A sum of squares for an Ising model with Dzyaloshinskii–Moriya terms on an infinite comb

Each site has a spin ½ with Pauli matrices X, Y, Z, and a string is a product of these. H is the sum of h over all shifts of the site numbers by multiples of 2. Enclose the ground-state energy per cell, e₀, for
  (a) h = 2Z₁Z₂ − Z₁Z₃ + 2X₁Z₂ − 2Z₁X₂ + X₁Z₃ − Z₁X₃
  (b) h = −4Z₁Z₂ − 4Z₁Z₃ + X₁Z₂ − Z₁X₂ + X₁Z₃ − Z₁X₃

Bounds are rounded outwards (lower ones down, upper ones up). Unless stated otherwise, percentages come from the rounded numbers as printed.

(a) Giving each term its own lowest eigenvalue, e₀ ≥ −9. The aim is to write the energy as a constant plus squares A†A, whose means cannot be negative. H is unchanged by shifts. Average the ground state over them, and write ≃ between operators that then have equal means. In A†A, two strings with real coefficients leave a cross term only if they commute, and a relative factor i reverses that. Take
  A₁ = 3 − 3Z₁Z₃ − 7Z₁X₃ − 6iZ₁Y₃X₄
    A₁†A₁ = 103 − 18Z₁Z₃ − 42Z₁X₃ + 36X₃X₄ − 84Z₃X₄ ≃ 103 − 18Z₁Z₃ − 42Z₁X₃ + 36X₁X₂ − 84Z₁X₂
  A₂ = 9 + 7Z₁Z₂ + 6X₁Z₂ − 2Z₁X₂ − Z₁X₃ − 2iY₂ + 4iY₁Z₂Z₃
    A₂†A₂ = 191 + 118Z₁Z₂ + 108X₁Z₂ − 64Z₁X₂ − 18Z₁X₃ − 14Z₂X₃ + 56X₁Z₃ − 24Y₁Y₂ − 24X₁X₂ − 48Z₁Z₃ + 4X₂X₃
  A₃ = 7 + X₁Z₃ − 3Z₃X₅ − X₂X₃ + 3Z₂X₃ + 5Y₃Y₄
    A₃² = 94 + 14X₁Z₃ − 42Z₃X₅ − 14X₂X₃ + 42Z₂X₃ + 70Y₃Y₄ − 6X₁X₅ ≃ 94 + 14X₁Z₃ − 42Z₁X₃ − 14X₂X₃ + 42Z₂X₃ + 70Y₁Y₂ − 6X₁X₅
Let W = 2A₁†A₁ + 3A₂†A₂ + A₃², and compare it with the energy term by term:
operator | coefficient in W | in 180h
Z₁Z₂ | 3·118 = 354 | 360
Z₁Z₃ | 2·(−18) + 3·(−48) = −180 | −180
X₁Z₂ | 3·108 = 324 | 360
Z₁X₂ | 2·(−84) + 3·(−64) = −360 | −360
X₁Z₃ | 3·56 + 14 = 182 | 180
Z₁X₃ | 2·(−42) + 3·(−18) − 42 = −180 | −180
X₁X₂ | 2·36 + 3·(−24) = 0 | 0
Z₂X₃ | 3·(−14) + 42 = 0 | 0
Y₁Y₂ | 3·(−24) + 70 = −2 | 0
X₂X₃ | 3·4 − 14 = −2 | 0
X₁X₅ | −6 | 0
1 | 2·103 + 3·191 + 94 = 873 | 0
So 180h ≃ W − 873 + 6Z₁Z₂ + 36X₁Z₂ − 2X₁Z₃ + 2Y₁Y₂ + 2X₂X₃ + 6X₁X₅. As ⟨W⟩ ≥ 0 and no string's mean exceeds 1 in size, e₀ ≥ (−873 − 6 − 36 − 2 − 2 − 2 − 6)/180 = −5.15.

For an upper bound, take the state (unnormalized, with Z = 1 on ↑), repeated every two sites:
  3|↑↑⟩ + 6|↑↓⟩ − 2|↓↑⟩ + 2|↓↓⟩ on sites 1 and 2, with ⟨X₁⟩ = 12/53, ⟨Z₁⟩ = 37/53, ⟨X₁Z₂⟩ = −36/53, ⟨Z₁X₂⟩ = 44/53, ⟨Z₁Z₂⟩ = −27/53
A term's mean is the product of its parts' means in the blocks. This gives ⟨h⟩ = 2·(−27/53) − (37/53)·(37/53) + 2·(−36/53) − 2·(44/53) + (12/53)·(37/53) − (37/53)·(12/53) ≤ −4.5250.

Hence −5.15 ≤ e₀ ≤ −4.5250, a gap of 14% of the trial energy's depth below the spectrum's mean (at 0). A ring of 12 sites gives −4.826 (uncertified). Of the unrounded lower bound's slack in that ring, in shares rounded to add up, the squares in turn hold 11%, 27%, 25%, and the leftover terms 37%.

(b) Term by term, e₀ ≥ −12. Average as before. Take
  A₁ = 2Z₃Z₅ + X₃Z₅ + iY₃Z₄Z₅ − 2Z₁Z₅
    A₁†A₁ = 10 + 4X₃Z₄ − 8Z₁Z₃ − 2Z₃Z₄ − 4Z₁X₃ ≃ 10 + 4X₁Z₂ − 8Z₁Z₃ − 2Z₁Z₂ − 4Z₁X₃
  A₂ = 3 − 3Z₁Z₂ + X₁Z₃ + iY₂
    A₂†A₂ = 20 − 18Z₁Z₂ + 6X₁Z₃ − 6Z₁X₂
Let W = 3A₁†A₁ + 2A₂†A₂:
operator | in W | in 12h
Z₁Z₂ | 3·(−2) + 2·(−18) = −42 | −48
Z₁Z₃ | 3·(−8) = −24 | −48
X₁Z₂ | 3·4 = 12 | 12
Z₁X₂ | 2·(−6) = −12 | −12
X₁Z₃ | 2·6 = 12 | 12
Z₁X₃ | 3·(−4) = −12 | −12
1 | 3·10 + 2·20 = 70 | 0
So 12h ≃ W − 70 − 6Z₁Z₂ − 24Z₁Z₃. Thus e₀ ≥ (−70 − 6 − 24)/12 = −25/3 ≥ −8.3334.

For an upper bound, take the state, repeated every two sites:
  7|↑↑⟩ + |↑↓⟩ on sites 1 and 2, with ⟨X₁⟩ = ⟨X₁Z₂⟩ = 0, ⟨Z₁⟩ = 1, ⟨Z₁X₂⟩ = 7/25, ⟨Z₁Z₂⟩ = 24/25
This gives ⟨h⟩ = −4·(24/25) − 4 − 7/25 = −8.12.

Hence −8.3334 ≤ e₀ ≤ −8.12, a gap of 2.6% of the trial energy's depth below the spectrum's mean (at 0). A ring of 12 sites gives −8.166. The squares hold 15%, 66%, and the leftover terms 19%.